Borromean windows of ABCD and its parts, in Gaussian wells

Particles move in the three-dimensional continuum at zero total momentum, with H = Σkᵢpᵢ² + gΣxᵢⱼ v(rᵢⱼ), p = −i∇ and v(r) = −exp(−r²). Here k = ħ²/2m is 1 for A, 1/4 for B, 1/4 for C and 1/2 for D, and x is 1 for AB, 0.7 for AC, 0.84 for AD, 0.32 for BC, 0.3 for BD and 0 for CD. For ABC, ABD, ACD, BCD and ABCD, numbered as written, bound the critical g above which H has negative spectrum. Which can be bound while none of their parts is?

Bounds are rounded outwards (lower ones down, upper ones up), which can only narrow a proved window. The table's ratios come from the printed bounds, and are also rounded outwards.

Counting nodes at zero energy shows that p² + gv first binds at g₀ ∈ [2.684, 2.6841]. So a pair binds at g₀(kᵢ + kⱼ)/x, which is in [3.355, 3.356] for AB, [4.792, 4.794] for AC, [4.792, 4.794] for AD, [4.193, 4.194] for BC and [6.710, 6.711] for BD.
If the kinetic energy T is at least Σaᵢⱼpᵢⱼ², with each pᵢⱼ conjugate to rᵢⱼ, then H ≥ 0 for g ≤ g₀ min(a/x). The naive shares (kᵢ + kⱼ)/(number of bodies − 1) drop each pair's overall motion, and Hall and Post's (kᵢ + kⱼ)(mᵢ + mⱼ)/Σm do not. Better still, take a simplex with squared edges Dᵢⱼ, put (Dⱼₗ − Dᵢₗ)/2Dᵢⱼ of each spectator's pₗ into pᵢⱼ, match T whenever pᵢ = −pⱼ and the rest vanish, and tune D until a is nearly proportional to x. Shares and their equations are exact rationals, used unrounded, and decimals of a/x are rounded down. In the other direction, a trial state has negative energy above g = ⟨T⟩/⟨−Σxv⟩.

ABC. For AB, AC and BC, the naive a/x = (5/8, 25/28, 25/32) gives 1.677, and Hall and Post's (25/36, 0.9920, 25/18) gives 1.863. Edges D₁₂ = 38, D₁₃ = 44 and D₂₃ = 29 give p₁₂ = (p₁ − p₂)/2 − (15/76)p₃, p₁₃ = (p₁ − p₃)/2 − (9/88)p₂ and p₂₃ = (p₂ − p₃)/2 + (3/29)p₁. Matching needs
a₁₂ + 0.3627 a₁₃ + 0.1573 a₂₃ ≈ 1.25
0.4863 a₁₂ + a₁₃ + 0.3641 a₂₃ ≈ 1.25
0.0916 a₁₂ + 0.1582 a₁₃ + a₂₃ ≈ 0.5
so T ≈ 0.9579 p₁₂² + 0.6728 p₁₃² + 0.3058 p₂₃². Now a/x ≥ (0.9578, 0.9611, 0.9557), and nothing binds up to 2.565. A Gaussian with ⟨r²⟩ ≈ (3.01, 3.49, 2.40) has ⟨T⟩ ≤ 1.438 and ⟨Σxv⟩ ≤ −0.3835, so its energy is negative from g = 3.750.

ABD. For AB, AD and BD, the naive a/x = (5/8, 25/28, 5/4) gives 1.677, and Hall and Post's (25/28, 0.7653, 15/7) gives 2.054. Edges D₁₂ = 31, D₁₃ = 47 and D₂₃ = 38 give p₁₂ = (p₁ − p₂)/2 − (9/62)p₃, p₁₃ = (p₁ − p₃)/2 + (7/94)p₂ and p₂₃ = (p₂ − p₃)/2 + (4/19)p₁. Matching needs
a₁₂ + 0.1811 a₁₃ + 0.0838 a₂₃ ≈ 1.25
0.4162 a₁₂ + a₁₃ + 0.5048 a₂₃ ≈ 1.5
0.1259 a₁₂ + 0.3300 a₁₃ + a₂₃ ≈ 0.75
so T ≈ 1.061 p₁₂² + 0.8967 p₁₃² + 0.3205 p₂₃². Now a/x ≥ (1.060, 1.067, 1.068), and nothing binds up to 2.845. A Gaussian with ⟨r²⟩ ≈ (2.66, 3.70, 3.02) has ⟨T⟩ ≤ 1.683 and ⟨Σxv⟩ ≤ −0.4040, so its energy is negative from g = 4.166.

ACD. For AC and AD, the naive a/x = (25/28, 25/28) gives 2.396, and Hall and Post's (1.275, 0.7653) gives only 2.054. Edges D₁₂ = 41, D₁₃ = 49 and D₂₃ = 51 give p₁₂ = (p₁ − p₂)/2 + (1/41)p₃, p₁₃ = (p₁ − p₃)/2 + (5/49)p₂ and p₂₃ = (p₂ − p₃)/2 + (4/51)p₁. Matching needs
a₁₂ + 0.1584 a₁₃ + 0.1777 a₂₃ ≈ 1.25
0.2262 a₁₂ + a₁₃ + 0.3346 a₂₃ ≈ 1.5
0.2750 a₁₂ + 0.3625 a₁₃ + a₂₃ ≈ 0.75
so T ≈ 1.050 p₁₂² + 1.261 p₁₃² + 0.004290 p₂₃². Now a/x ≥ (1.499, 1.501), and nothing binds up to 4.023. A Gaussian with ⟨r²⟩ ≈ (2.84, 3.16, 3.40) has ⟨T⟩ ≤ 1.734 and ⟨Σxv⟩ ≤ −0.2956, so its energy is negative from g = 5.867.

BCD. For BC and BD, the naive a/x = (25/32, 5/4) gives 2.096, and Hall and Post's (5/4, 3/2) gives 3.355. Better, D's motion relative to BC has the kinetic coefficient 5/8, which its own pairs can share, and that holds them unbound up to g₀ × (5/8)/0.3 ≥ 5.591. So BC's bound, 4.193, applies to BCD too.

ABCD. For AB, AC, AD, BC and BD, the naive a/x = (5/12, 25/42, 25/42, 25/48, 5/6) gives 1.118, and Hall and Post's (25/44, 0.8116, 0.4870, 25/22, 15/11) gives 1.307. Edges D₁₂ = 103, D₁₃ = 122, D₁₄ = 198, D₂₃ = 84, D₂₄ = 166 and D₃₄ = 186 give p₁₂ = (p₁ − p₂)/2 − (19/103)p₃ − (16/103)p₄, p₁₃ = (p₁ − p₃)/2 − (19/244)p₂ − (3/61)p₄, p₁₄ = (p₁ − p₄)/2 + (7/44)p₂ + (16/99)p₃, p₂₃ = (p₂ − p₃)/2 + (19/168)p₁ + (5/42)p₄, p₂₄ = (p₂ − p₄)/2 + (95/332)p₁ + (51/166)p₃ and p₃₄ = (p₃ − p₄)/2 + (19/93)p₁ + (41/186)p₂. Matching needs
a₁₂ + 0.3339 a₁₃ + 0.1162 a₁₄ + 0.1497 a₂₃ + 0.0457 a₂₄ + 0.00026 a₃₄ ≈ 1.25
0.4685 a₁₂ + a₁₃ + 0.1145 a₁₄ + 0.3759 a₂₃ + 0.00044 a₂₄ + 0.0874 a₃₄ ≈ 1.25
0.4295 a₁₂ + 0.3016 a₁₃ + a₁₄ + (3.5×10⁻⁵) a₂₃ + 0.6180 a₂₄ + 0.4960 a₃₄ ≈ 1.5
0.0996 a₁₂ + 0.1782 a₁₃ + (6.4×10⁻⁶) a₁₄ + a₂₃ + 0.0372 a₂₄ + 0.0782 a₃₄ ≈ 0.5
0.1188 a₁₂ + 0.00082 a₁₃ + 0.4344 a₁₄ + 0.1451 a₂₃ + a₂₄ + 0.5190 a₃₄ ≈ 0.75
0.00085 a₁₂ + 0.2032 a₁₃ + 0.4377 a₁₄ + 0.3832 a₂₃ + 0.6516 a₂₄ + a₃₄ ≈ 0.75
so T ≈ 0.8943 p₁₂² + 0.6364 p₁₃² + 0.7544 p₁₄² + 0.2873 p₂₃² + 0.2729 p₂₄² + 0.001729 p₃₄². Now a/x ≥ (0.8943, 0.9090, 0.8981, 0.8977, 0.9097), and nothing binds up to 2.400. A Gaussian with ⟨r²⟩ ≈ (2.63, 3.16, 4.28, 2.28, 3.58, 4.20) has ⟨T⟩ ≤ 2.074 and ⟨Σxv⟩ ≤ −0.5854, so its energy is negative from g = 3.543.

Sums of correlated Gaussians (their number and time in brackets) give upper bounds. A cluster also has negative spectrum once any part of it does, which gives the better upper bound 4.194 for BCD (from BC). The last column is the critical g relative to the g at which one of the cluster's pairs first binds, so it is at most 1.
cluster | critical g ≥ | ≤, small basis | ≤, large basis | ratio
ABC | 2.565 | 3.080 (8, 0.1 s) | 3.051 (32, 0.6 s) | [0.764, 0.910]
ABD | 2.845 | 3.393 (8, 0.1 s) | 3.345 (32, 0.5 s) | [0.847, 0.998]
ACD | 4.023 | 4.617 (8, 0.1 s) | 4.549 (32, 0.7 s) | [0.839, 0.950]
BCD | 4.193 | 4.211 (8, 0.09 s) | 4.201 (32, 0.5 s) | [0.999, 1.000]
ABCD | 2.400 | 3.031 (10, 0.2 s) | 2.983 (48, 2.0 s) | [0.715, 0.890]
ABC is bound with no bound part for 3.051 < g ≤ 3.355. ABD is bound with no bound part for 3.345 < g ≤ 3.355. ACD is bound with no bound part for 4.549 < g ≤ 4.792. BCD has exactly the critical g of BC, and so no window. ABCD has negative spectrum before any pair does, but ABC is only excluded up to 2.565, so which of them binds first is undecided.